Ising model on the hyperkagome lattice, with J₁, J₂, J₂′, J₂″ and J₂‴

The infinite hyperkagome lattice has sites (1,−1,−1), (2,0,−1), (−1,1,−1), (1,0,0), (0,1,0), (−1,2,0), (−1,−1,1), (0,0,1), (2,2,1), (0,−1,2), (2,1,2), (1,2,2), repeated with periods (4,0,0), (0,4,0) and (0,0,4), with metric R² = x² + y² + z². Each site has a spin σ = ±1, and H = Σ J σᵢσⱼ, counting each pair once, with couplings labelled by symmetry class.

class | R² | example | pairs per site
1 | 2 | (1,0,0) to (0,1,0) | 2
2 | 6 | (2,0,−1) to (0,1,0) | 2
2′ | 6 | (1,0,0) to (−1,−1,1) | 1
2″ | 6 | (0,1,0) to (2,2,1) | 1
2‴ | 6 | (1,0,0) to (2,2,1) | 1

Bound the ground-state energy per site, E₀, for (J₁, J₂, J₂′, J₂″, J₂‴) = (4, 1, 2, 1, 3), (8, −3, −5, 4, 5), (−4, 3, 2, −2, 1), (12, 8, 6, 6, −3) and (5, 1, −1, 1, −3).

With spatial averages C = ⟨σᵢσⱼ⟩, the energy per site is E = 2J₁C₁ + 2J₂C₂ + J₂′C₂′ + J₂″C₂″ + J₂‴C₂‴. An inequality that holds in every state of a small cluster can be averaged over all the cluster's symmetry images. That makes it a linear constraint on these moments in any configuration, periodic or not. Below, a, b, c, … are the values on a cluster's sites, in order, and brackets give the classes of their pairs. Each step adds a constraint that the last optimum violates, and minimizes E again. The steps were picked from a wider search, with the final certificate known.

For (4, 1, 2, 1, 3), E = 8C₁ + 2C₂ + 2C₂′ + C₂″ + 3C₂‴. Term by term, E ≥ −16 at the moments (C₁, C₂, C₂′, C₂″, C₂‴) = (−1, −1, −1, −1, −1).
On the equilateral triangle a (1,0,0), b (0,1,0), c (0,0,1) [all pairs in class 1], ⟨(a+b+c)²⟩ = 3 + 6C₁ ≥ 1, as the sum is odd, so L₁ = 1 + 3C₁ ≥ 0. It was −2 at the last optimum; now linear programming gives E ≥ −32/3 at (−1/3, −1, −1, −1, −1).
On the equilateral triangle a (−1,2,0), b (0,0,1), c (−2,1,2) [ab, ac in class 2; bc in 2‴], (a+b+c)² ≥ 1 gives L₂ = 1 + 2C₂ + C₂‴ ≥ 0. It was −2; now E ≥ −26/3 at (−1/3, 0, −1, −1, −1).
On (1,0,0), (0,1,0), (2,2,1) [ab in 1; bc in 2″; ac in 2‴], (a+b+c)² ≥ 1 gives L₃ = 1 + C₁ + C₂″ + C₂‴ ≥ 0. It was −4/3; now E ≥ −22/3 at (−1/3, 0, −1, 1/3, −1).
On (1,−1,−1), (1,0,0), (0,1,0) [ab, bc in 1; ac in 2′], (a+b+c)² ≥ 1 gives L₄ = 1 + 2C₁ + C₂′ ≥ 0. It was −2/3; now E ≥ −6 at (−1/3, 0, −1/3, 1/3, −1).
The certificate is E + 6 = L₁ + L₂ + L₃ + 2L₄ + (1 + C₂‴), in which no term is negative. From above, a search of periodic cells suggests σ = −1 only at (0,−1,−2), (1,2,−2), (0,3,−2), (2,5,−2), (2,0,−1), (3,−2,0), (1,0,0), (3,2,0), (1,4,0), (0,5,0), (0,0,1), (3,3,1), (1,2,2), (2,5,2), (1,−1,3), (2,0,3), (3,1,3), (1,3,3), (3,5,3), (0,5,4), (2,−2,5), (0,0,5), (2,2,5), (3,3,5), with periods (4,0,0), (0,8,0), (0,0,8) (48-site cell). Per cell 64 of 96, 48 of 96, 32 of 48, 16 of 48 and 48 of 48 pairs are antiparallel, which matches the optimum, so E₀ = −6.
Relative to the ordering energy (a uniformly random configuration’s energy minus this one’s), 6, the gap went 167%, 78%, 44%, 22%, 0, and dropping one constraint reopens it to 33% (L₁), 33% (L₂), 22% (L₃) or 22% (L₄). For general couplings the multipliers are (2J₁ − 2J₂′ − J₂″)/3 on L₁, J₂ on L₂, J₂″ on L₃, J₂′ on L₄ and J₂‴ − J₂ − J₂″ on (1 + C₂‴). Varying J₂″ alone, the proof holds for 0 ≤ J₂″ ≤ 2. Above 2 the structure is beaten by σ = −1 only where y ≡ 1 mod 2 (12-site cell), with moments (−1/3, −1/3, −1/3, −1/3, −1/3).

For (8, −3, −5, 4, 5), E = 16C₁ − 6C₂ − 5C₂′ + 4C₂″ + 5C₂‴. With L₁ to L₄, E ≥ −20 at (−1/3, 1, 1, 1/3, −1).
On (1,0,0), (0,1,0), (−1,−1,1) [ab in 1; bc in 2; ac in 2′], (a+b−c)² ≥ 1 gives L₅ = 1 + C₁ − C₂ − C₂′ ≥ 0. It was −4/3; now E ≥ −40/3 at (−1/3, 1, −1/3, 1/3, −1).
On the sites of L₂, (b+c−a)² ≥ 1 gives L₆ = 1 − 2C₂ + C₂‴ ≥ 0. It was −2; now E ≥ −37/3 at (−1/3, 0, 2/3, 1/3, −1).
On the rectangle a (0,1,0), b (0,0,1), c (−2,1,2), d (−2,2,1) [ab, cd in 1; da in 2′; bc in 2‴], one of a ≠ b, b ≠ c, c ≠ d, d = a must fail. Their failure rates obey 2(1 + C₁)/2 + (1 + C₂‴)/2 + (1 − C₂′)/2 ≥ 1, or L₇ = 2 + 2C₁ − C₂′ + C₂‴ ≥ 0. It was −1/3; now E ≥ −110/9 at (−1/3, 1/9, 5/9, 1/9, −7/9).
The certificate is E + 110/9 = (20/9)L₁ + 4L₃ + (14/3)L₅ + (2/3)L₆ + (1/3)L₇. Take σ = −1 only at (0,1,−4), (2,2,−3), (3,3,−3), (2,1,−2), (3,1,−1), (1,3,−1), (1,0,0), (0,0,1), (3,3,1), (1,2,2), (2,0,3), (3,1,3), (3,2,4), (0,0,5), (2,2,5), (0,3,6), (2,0,7), (1,3,7), with periods (4,0,0), (0,4,0), (0,0,12) (36-site cell). Per cell 48 of 72, 32 of 72, 8 of 36, 16 of 36 and 32 of 36 pairs are antiparallel, which matches the optimum, so E₀ = −110/9.
Relative to the ordering energy, 110/9, the gap went 64%, 9.1%, 0.91%, 0, and dropping one constraint reopens it to 15% (L₁), 36% (L₃), 36% (L₅), 9.1% (L₆) or 0.91% (L₇). As C₂″ = 1/9 − (1/9)L₁ + L₃ + (2/3)L₅ − (1/3)L₆ − (2/3)L₇, any configuration within ε of E₀ has 1/9 − 2ε ≤ C₂″ ≤ 1/9 + (1/4)ε.

For (−4, 3, 2, −2, 1), E = −8C₁ + 6C₂ + 2C₂′ − 2C₂″ + C₂‴. With L₁ to L₇, E ≥ −17 at (1, −1, −1, 1, 1).
On (2,0,−1), (1,0,0), (0,1,0) [ab, bc in 1; ac in 2], (a−b+c)² ≥ 1 gives L₈ = 1 − 2C₁ + C₂ ≥ 0. It was −2; now E ≥ −9 at (1/2, 0, −1, 1, −1).
On the sites of L₄, (a−b+c)² ≥ 1 gives L₉ = 1 − 2C₁ + C₂′ ≥ 0. It was −1, but (0, −1, −1, 1, 1) still reaches −9.
On the sites of L₃, (a+b−c)² ≥ 1 gives L₁₀ = 1 + C₁ − C₂″ − C₂‴ ≥ 0. It was −1; now E ≥ −41/5 at (1/5, −3/5, −3/5, 1, 1/5).
On the rhombus a (2,2,1), b (0,1,0), c (2,0,−1), d (4,1,0) [bc, cd in 2; da in 2′; ab in 2″], one of a = b, b ≠ c, c ≠ d, d ≠ a must fail. Their failure rates obey (1 − C₂″)/2 + 2(1 + C₂)/2 + (1 + C₂′)/2 ≥ 1, or L₁₁ = 2 + 2C₂ + C₂′ − C₂″ ≥ 0. It was −4/5; now E ≥ −23/3 at (1/3, −1/3, −1/3, 1, −1/3).
On the sites of L₃, (a−b+c)² ≥ 1 gives L₁₂ = 1 − C₁ − C₂″ + C₂‴ ≥ 0. It was −2/3; now E ≥ −79/11 at (3/11, −5/11, −5/11, 7/11, −1/11).
On a (2,1,−2), b (1,3,−1), c (1,0,0), d (0,1,0), e (3,2,0) [cd in 1; ab, ae in 2; ac in 2′; bd in 2″; be in 2‴; ad, ce in a further class 3, with R² = 8; bc, de in a further class 4, with R² = 10], ⟨(a+b+c−d+e)²⟩ = 5 − 2C₁ + 4C₂ + 2C₂′ − 2C₂″ + 2C₂‴ ≥ 1, so L₁₃ = 2 − C₁ + 2C₂ + C₂′ − C₂″ + C₂‴ ≥ 0. It was −4/11; now E ≥ −7 at (1/3, −1/3, −1/3, 1, 1/3).
The certificate is E + 7 = 3L₈ + (1/2)L₉ + L₁₁ + (1/2)L₁₂ + (1/2)L₁₃. Take σ = −1 only at (2,0,−1), (3,−2,0), (1,0,0), (2,−2,1), (3,−1,1), (0,0,1), (2,1,2), (1,2,2), (0,3,2), (3,1,3), (1,3,3), (0,1,4), with periods (4,0,0), (0,4,4), (0,4,−4) (24-site cell). Per cell 16 of 48, 32 of 48, 16 of 24, 0 of 24 and 8 of 24 pairs are antiparallel, which matches the optimum, so E₀ = −7.
Relative to the ordering energy, 7, the gap went 143%, 29%, 29%, 17%, 9.5%, 2.6%, 0, and dropping one constraint reopens it to 86% (L₈), 7.1% (L₉) or 2.6% (L₁₃). Dropping just L₁₁ or L₁₂ costs nothing. For general couplings the multipliers are (2J₂ − 2J₁ − 2J₂′ − J₂‴)/3 on L₈, (4J₂′ − 2J₁ − 4J₂ − J₂‴)/6 on L₉, −J₂″ − J₂‴ on L₁₁, (−2J₁ − 4J₂ − 2J₂′ − 6J₂″ − J₂‴)/6 on L₁₂ and (2J₁ + 4J₂ + 2J₂′ + 6J₂″ + 7J₂‴)/6 on L₁₃. Varying J₂ alone, the proof holds for 9/4 ≤ J₂ ≤ 15/4.

For (12, 8, 6, 6, −3), E = 24C₁ + 16C₂ + 6C₂′ + 6C₂″ − 3C₂‴. With L₁ to L₁₃, E ≥ −35 at (−1/3, −1, −1/3, −1, 1).
On the sites of L₈, (a+b+c)² ≥ 1 gives L₁₄ = 1 + 2C₁ + C₂ ≥ 0. It was −2/3; now E ≥ −31 at (0, −1, −1, −1, 1).
On the sites of L₅, (a+b+c)² ≥ 1 gives L₁₅ = 1 + C₁ + C₂ + C₂′ ≥ 0. It was −1; now E ≥ −25 at (0, −1, 0, −1, 1).
On (1,0,0), (3,−1,1), (2,1,2) [all pairs in class 2″], (a+b+c)² ≥ 1 gives L₁₆ = 1 + 3C₂″ ≥ 0. It was −2; now E ≥ −21 at (0, −1, 0, −1/3, 1).
On the sites of L₃, (b+c−a)² ≥ 1 gives L₁₇ = 1 − C₁ + C₂″ − C₂‴ ≥ 0. It was −1/3; now E ≥ −61/3 at (−1/3, −1/3, −1/3, −1/3, 1).
On a (−2,0,−1), b (−1,−2,0), c (1,0,0), d (0,1,0), e (−1,−1,1), f (0,0,1) [be, cd, cf, df, ef in 1; ad, bf, de in 2; ce in 2′; ab in 2″; ae in 2‴; af, bc in 3; ac, bd in a further class 4′, with R² = 10], ⟨(b+c+d+2e+f−a)²⟩ = 9 + 14C₁ + 4C₂ + 4C₂′ − 2C₂″ − 4C₂‴ ≥ 1, so L₁₈ = 4 + 7C₁ + 2C₂ + 2C₂′ − C₂″ − 2C₂‴ ≥ 0. It was −4/3; now E ≥ −141/7 at (−1/7, −5/7, −1/7, −1/3, 17/21).
On (1,0,0), (2,−2,1), (0,0,1) [ac in 1; ab in 2‴; bc in 3], (a−b+c)² ≥ 1 gives 1 + C₁ − C₂‴ − C₃ ≥ 0. On a (−1,1,−1), b (1,0,0), c (0,1,0), d (−1,−1,1), e (0,0,1) [ac, bc, be, ce, de in 1; ab, cd in 2; ae, bd in 2′; ad in 3], ⟨(a+b+c+d+e)²⟩ = 5 + 10C₁ + 4C₂ + 4C₂′ + 2C₃ ≥ 1, so 2 + 5C₁ + 2C₂ + 2C₂′ + C₃ ≥ 0. Adding these two cancels C₃ and leaves L₁₉ = 3 + 6C₁ + 2C₂ + 2C₂′ − C₂‴ ≥ 0. It was −8/21; now E ≥ −301/15 at (−1/15, −13/15, −1/15, −1/3, 11/15).
The certificate is E + 301/15 = (14/5)L₂ + (22/5)L₁₄ + (16/15)L₁₆ + (14/5)L₁₇ + 3L₁₉. Take σ = −1 only at (0,0,−7), (3,3,−7), (2,1,−6), (0,3,−6), (2,0,−5), (3,1,−5), (0,0,−3), (2,2,−3), (3,3,−3), (2,1,−2), (2,0,−1), (1,0,0), (0,0,1), (2,2,1), (3,3,1), (2,0,3), (1,3,3), (1,0,4), (3,2,4), (2,2,5), (3,3,5), (2,0,7), (3,1,7), (1,3,7), (3,2,8), (3,3,9), (0,3,10), (2,0,11), (3,1,11), (1,3,11), with periods (4,0,0), (0,4,0), (0,0,20) (60-site cell). Per cell 64 of 120, 112 of 120, 32 of 60, 40 of 60 and 8 of 60 pairs are antiparallel, which matches the optimum, so E₀ = −301/15.
Relative to the ordering energy, 301/15, the gap went 74%, 54%, 25%, 4.7%, 1.3%, 0.38%, 0, and dropping one constraint reopens it to 15% (L₁₄), 11% (L₁₆), 4.7% (L₁₇) or 0.38% (L₁₉). Dropping just L₂ costs nothing. The simpler choice of σ = −1 only at (2,1,−6), (1,2,−6), (0,3,−6), (3,1,−5), (0,1,−4), (0,0,−3), (2,1,−2), (1,2,−2), (0,3,−2), (1,0,0), (0,1,0), (0,0,1), (2,2,1), (2,1,2), (1,2,2), (1,0,4), (0,1,4), (3,2,4), (1,2,6), (0,3,6), (3,1,7), (1,3,7), (0,1,8), (3,2,8), with periods (4,0,0), (0,4,0), (0,0,16) (48-site cell) has moments (−1/12, −5/6, −1/12, −1/3, 2/3), so the certificate's nonzero term is L₁₇ = 1/12, and it lies (14/5)·(1/12) = 7/30 above the lower bound.

For (5, 1, −1, 1, −3), E = 10C₁ + 2C₂ − C₂′ + C₂″ − 3C₂‴. With L₁ to L₁₉, E ≥ −25/3 at (−1/3, −1/3, 1, −1/3, 1).
On a (3,1,−1), b (4,0,1), c (2,1,2), d (0,0,1), e (0,1,0), f (1,2,−2) [de in 1; ab, fa in 2′; bc, cd, ef in 2‴], one of a = b, b = c, c = d, d ≠ e, e = f, f = a must fail. Their failure rates obey 2(1 − C₂′)/2 + 3(1 − C₂‴)/2 + (1 + C₁)/2 ≥ 1, or L₂₀ = 4 + C₁ − 2C₂′ − 3C₂‴ ≥ 0. It was −4/3; now E ≥ −23/3 at (−1/3, −1/3, 1/3, −1/3, 1).
On (1,0,0), (4,0,1), (2,1,2) [ac in 2″; bc in 2‴; ab in 4], (a−b+c)² ≥ 1 gives 1 + C₂″ − C₂‴ − C₄ ≥ 0. On (1,0,0), (−1,2,0), (2,2,1) [ac in 2‴; ab in a further class 3′, with R² = 8; bc in 4], (b+c−a)² ≥ 1 gives 1 − C₂‴ − C₃′ + C₄ ≥ 0. On a (−1,1,−1), b (1,0,0), c (0,1,0), d (−1,2,0), e (0,0,1) [ac, ad, bc, be, cd, ce in 1; ab, de in 2; ae in 2′; bd in 3′], ⟨(a+b+c+d+e)²⟩ = 5 + 12C₁ + 4C₂ + 2C₂′ + 2C₃′ ≥ 1, so 2 + 6C₁ + 2C₂ + C₂′ + C₃′ ≥ 0. Adding these three cancels C₃′ and C₄ and leaves L₂₁ = 4 + 6C₁ + 2C₂ + C₂′ + C₂″ − 2C₂‴ ≥ 0. It was −2/3; now E ≥ −155/21 at (−1/3, −1/3, 13/21, −1/3, 17/21).
The certificate is E + 155/21 = (31/21)L₁ + (8/7)L₁₄ + (4/21)L₁₆ + (5/7)L₂₀ + (3/7)L₂₁. Take σ = −1 only at (1,−2,−2), (0,−1,−2), (2,1,−2), (0,3,−2), (3,1,−1), (2,4,−1), (3,5,−1), (1,0,0), (1,4,0), (0,5,0), (2,−2,1), (0,0,1), (2,2,1), (3,3,1), (1,−2,2), (2,1,2), (1,−1,3), (1,3,3), (2,4,3), (3,−2,4), (3,2,4), (0,5,4), (0,0,5), (3,3,5), with periods (4,0,0), (0,8,0), (0,0,8) (48-site cell). Per cell 64 of 96, 48 of 96, 16 of 48, 32 of 48 and 0 of 48 pairs are antiparallel, and the moments are (−1/3, 0, 1/3, −1/3, 1), so −155/21 ≤ E₀ ≤ −7. The gap, (8/7)·(1/3) = 8/21, comes from L₁₄ = 1/3. The search did not close it.
Relative to the ordering energy, 7, the gap went 19%, 9.5%, 5.4%, and dropping one constraint widens it to 12% (L₁), 13% (L₁₄), 7.6% (L₁₆), 19% (L₂₀) or 9.5% (L₂₁). The simpler choice of σ = −1 only at (2,0,−1), (3,1,−1), (3,2,0), (2,−2,1), (0,0,1), (3,3,1), (1,−2,2), (2,1,2), (0,3,2), (1,−1,3), (1,0,4), (0,1,4), with periods (4,0,0), (0,4,4), (0,4,−4) (24-site cell) has moments (−1/3, −1/3, 1, −1/3, 1/3), so the certificate's nonzero terms are L₂₀ = 2/3 and L₂₁ = 4/3, and it lies (5/7)·(2/3) + (3/7)·(4/3) = 22/21 above the lower bound.

The searches whose results were kept took 0.6 s.